The order of levels in a three-term power-law potential in three dimensions

(a) A particle in three dimensions has H = −∇² + V with V = r² + 4r − 1/r (ħ²/2m = 1). Let E(n, ℓ) be the level with n radial nodes and angular momentum ℓ ≥ 0. Place E(1, 1) among the nodeless levels E(0, ℓ).
(b) As in (a), with V = r² + 4r − 6/r.

Bounds are rounded outwards (lower ones down, upper ones up). Percentages come from the rounded numbers as printed.

(a) Sector ℓ = 1. Writing ψ = rYf(r), with Y a spherical harmonic, makes f a radial function in 5 dimensions, with ∇²f = f″ + 4f′/r and weight r⁴. Let ξ = P exp(−∫W dr) have one node. States that vanish at ξ's node form a subspace of codimension one, on which Barta's argument works on each side, so E(1, 1) ≥ inf U with U = Hξ/ξ = V + div W − W² + (2WP′ − ∇²P)/P and div W = W′ + 4W/r. W is chosen to cancel the pole, and primes mean d/dr. Take P = r − 6/5 and W = r + 7/15. Then
  2WP′ − ∇²P = 2r + 14/15 − 4/r = (2 + 10/(3r))(r − 6/5)
  V + div W − W² = 46r/15 + 1076/225 + 13/(15r)
  U = 46r/15 + 1526/225 + 21/(5r)
  r(U − 209/15) = 46r²/15 − 1609r/225 + 21/5 = (46/15)(r − 7/6)² + r/225 + 7/270 ≥ 0
so E(1, 1) ≥ 209/15 > 13.93.

Take φ = r² e^(−7r/2) and the orthogonal χ = (r − 9/7)φ. Matrix elements are taken as (g, Hh) = ∫(g′h′ + Vgh). Averaging over the normalized φ², ⟨rⁿ⁺¹⟩/⟨rⁿ⟩ = (n + 9)/7, so ⟨1/r²⟩ = 7/8, ⟨1/r⟩ = 7/8, ⟨r⟩ = 9/7, ⟨r²⟩ = 90/49, ⟨r³⟩ = 990/343 and ⟨r⁴⟩ = 11880/2401. Then
  (φ, Hφ) = ⟨r² + 4r + 49/4 − 15/r + 4/r²⟩ = 90/49 + 36/7 + 49/4 − 105/8 + 7/2 = 3765/392
  (φ, Hχ) = ⟨r³ + 19r²/7 + 199r/28 − 137/4 + 177/(7r) − 36/(7r²)⟩ = 990/343 + 1710/343 + 1791/196 − 137/4 + 177/8 − 9/2 = 1055/2744
  (χ, Hχ) = ⟨r⁴ + 10r³/7 + 709r²/196 − 4595r/98 + 2151/28 − 1971/(49r) + 324/(49r²)⟩ = 11880/2401 + 9900/2401 + 31905/4802 − 41355/686 + 2151/28 − 1971/56 + 81/14 = 54585/19208
  ‖χ‖² = ⟨r² − 18r/7 + 81/49⟩ = 90/49 − 162/49 + 81/49 = 9/49
The Ritz values solve (E − 3765/392)(E − 6065/392) = 1113025/1382976, so E(0, 1) ≤ 4915/392 − √((575/196)² + 1113025/1382976) < 9.48 and E(1, 1) ≤ 4915/392 + √((575/196)² + 1113025/1382976) < 15.61.

Sector ℓ = 2, where ψ = r²f(r) times a harmonic and the weight is r⁶. The state f = e^(−a²r²/2) has ⟨rⁿ⁺²⟩/⟨rⁿ⟩ = (n + 7)/(2a²) and ⟨r⟩ = 16/(5√π·a), and kinetic energy 7a²/2. So ⟨H⟩ = 7a²/2 + 7/(2a²) + 64/(5√π·a) − 16a/(15√π), which has a minimum near a = 1.25, and a = 5/4 gives E(0, 2) ≤ 175/32 + 56/25 + 256/(25√π) − 4/(3√π) < 12.74.

Sector ℓ = 4, where ψ = r⁴f(r) times a harmonic and the weight is r¹⁰. Here H ≥ inf U with U = V + div W − W² and div W = W′ + 10W/r. For W = 3,
  div W = 30/r and W² = 9
  U = r² + 4r − 9 + 29/r
  r(U − 87/5) = r³ + 4r² − 132r/5 + 29 = r(r − 2)² + 8(r − 19/10)² + 3/25 ≥ 0
so E(0, 4) ≥ 87/5 = 17.4.

So E(0, 2) < E(1, 1) < E(0, 4), with 13.93 ≤ E(1, 1) ≤ 15.61, a width of 28% of its numerical height above E(0, 1). These bounds don't place E(0, 3). Numerically (uncertified), E(1, 1) ≈ 15.304, E(0, 1) ≈ 9.334, E(0, 2) ≈ 12.721, E(0, 3) ≈ 15.847 and E(0, 4) ≈ 18.823.

(b) Sector ℓ = 1. Writing ψ = rYf(r), with Y a spherical harmonic, makes f a radial function in 5 dimensions, with ∇²f = f″ + 4f′/r and weight r⁴. Take P = r − 1 and W = r + 1. Then
  2WP′ − ∇²P = 2r + 2 − 4/r = (2 + 4/r)(r − 1)
  V + div W − W² = 2r + 4 − 2/r
  U = 2r + 6 + 2/r
  r(U − 10) = 2r² − 4r + 2 = 2(r − 1)² ≥ 0
so E(1, 1) ≥ 10.

Take φ = r e^(−10r/3) and the orthogonal χ = (r − 21/20)φ. Averaging over the normalized φ², ⟨rⁿ⁺¹⟩/⟨rⁿ⟩ = 3(n + 7)/20, so ⟨1/r²⟩ = 40/27, ⟨1/r⟩ = 10/9, ⟨r⟩ = 21/20, ⟨r²⟩ = 63/50, ⟨r³⟩ = 1701/1000 and ⟨r⁴⟩ = 5103/2000. Then
  (φ, Hφ) = ⟨r² + 4r + 100/9 − 38/(3r) + 1/r²⟩ = 63/50 + 21/5 + 100/9 − 380/27 + 40/27 = 5371/1350
  (φ, Hχ) = ⟨r³ + 59r²/20 + 311r/45 − 83/3 + 153/(10r) − 21/(20r²)⟩ = 1701/1000 + 3717/1000 + 2177/300 − 83/3 + 17 − 14/9 = 509/1125
  (χ, Hχ) = ⟨r⁴ + 19r³/10 + 13729r²/3600 − 11477r/300 + 997/20 − 3633/(200r) + 441/(400r²)⟩ = 5103/2000 + 32319/10000 + 96103/20000 − 80339/2000 + 997/20 − 1211/60 + 49/30 = 34381/20000
  ‖χ‖² = ⟨r² − 21r/10 + 441/400⟩ = 63/50 − 441/200 + 441/400 = 63/400
The Ritz values solve (E − 5371/1350)(E − 34381/3150) = 4145296/3189375, so E(0, 1) ≤ 7037/945 − √((32773/9450)² + 4145296/3189375) < 3.80 and E(1, 1) ≤ 7037/945 + √((32773/9450)² + 4145296/3189375) < 11.10.

Sector ℓ = 2, where ψ = r²f(r) times a harmonic and the weight is r⁶. The state f = e^(−a²r²/2) has ⟨rⁿ⁺²⟩/⟨rⁿ⟩ = (n + 7)/(2a²) and ⟨r⟩ = 16/(5√π·a), and kinetic energy 7a²/2. So ⟨H⟩ = 7a²/2 + 7/(2a²) + 64/(5√π·a) − 32a/(5√π), which has a minimum near a = 1.40, and a = 3/2 gives E(0, 2) ≤ 63/8 + 14/9 + 128/(15√π) − 48/(5√π) < 8.83.

Sector ℓ = 3, where ψ = r³f(r) times a harmonic and the weight is r⁸. Here H ≥ inf U with U = V + div W − W² and div W = W′ + 8W/r. For W = 5/2,
  div W = 20/r and W² = 25/4
  U = r² + 4r − 25/4 + 14/r
  r(U − 45/4) = r³ + 4r² − 35r/2 + 14 = r(r − 3/2)² + 7(r − 79/56)² + 31/448 ≥ 0
so E(0, 3) ≥ 45/4 = 11.25.

So E(0, 2) < E(1, 1) < E(0, 3), with 10.00 ≤ E(1, 1) ≤ 11.10, a width of 15% of its numerical height above E(0, 1). Numerically (uncertified), E(1, 1) ≈ 10.841, E(0, 1) ≈ 3.694, E(0, 2) ≈ 8.665 and E(0, 3) ≈ 12.546.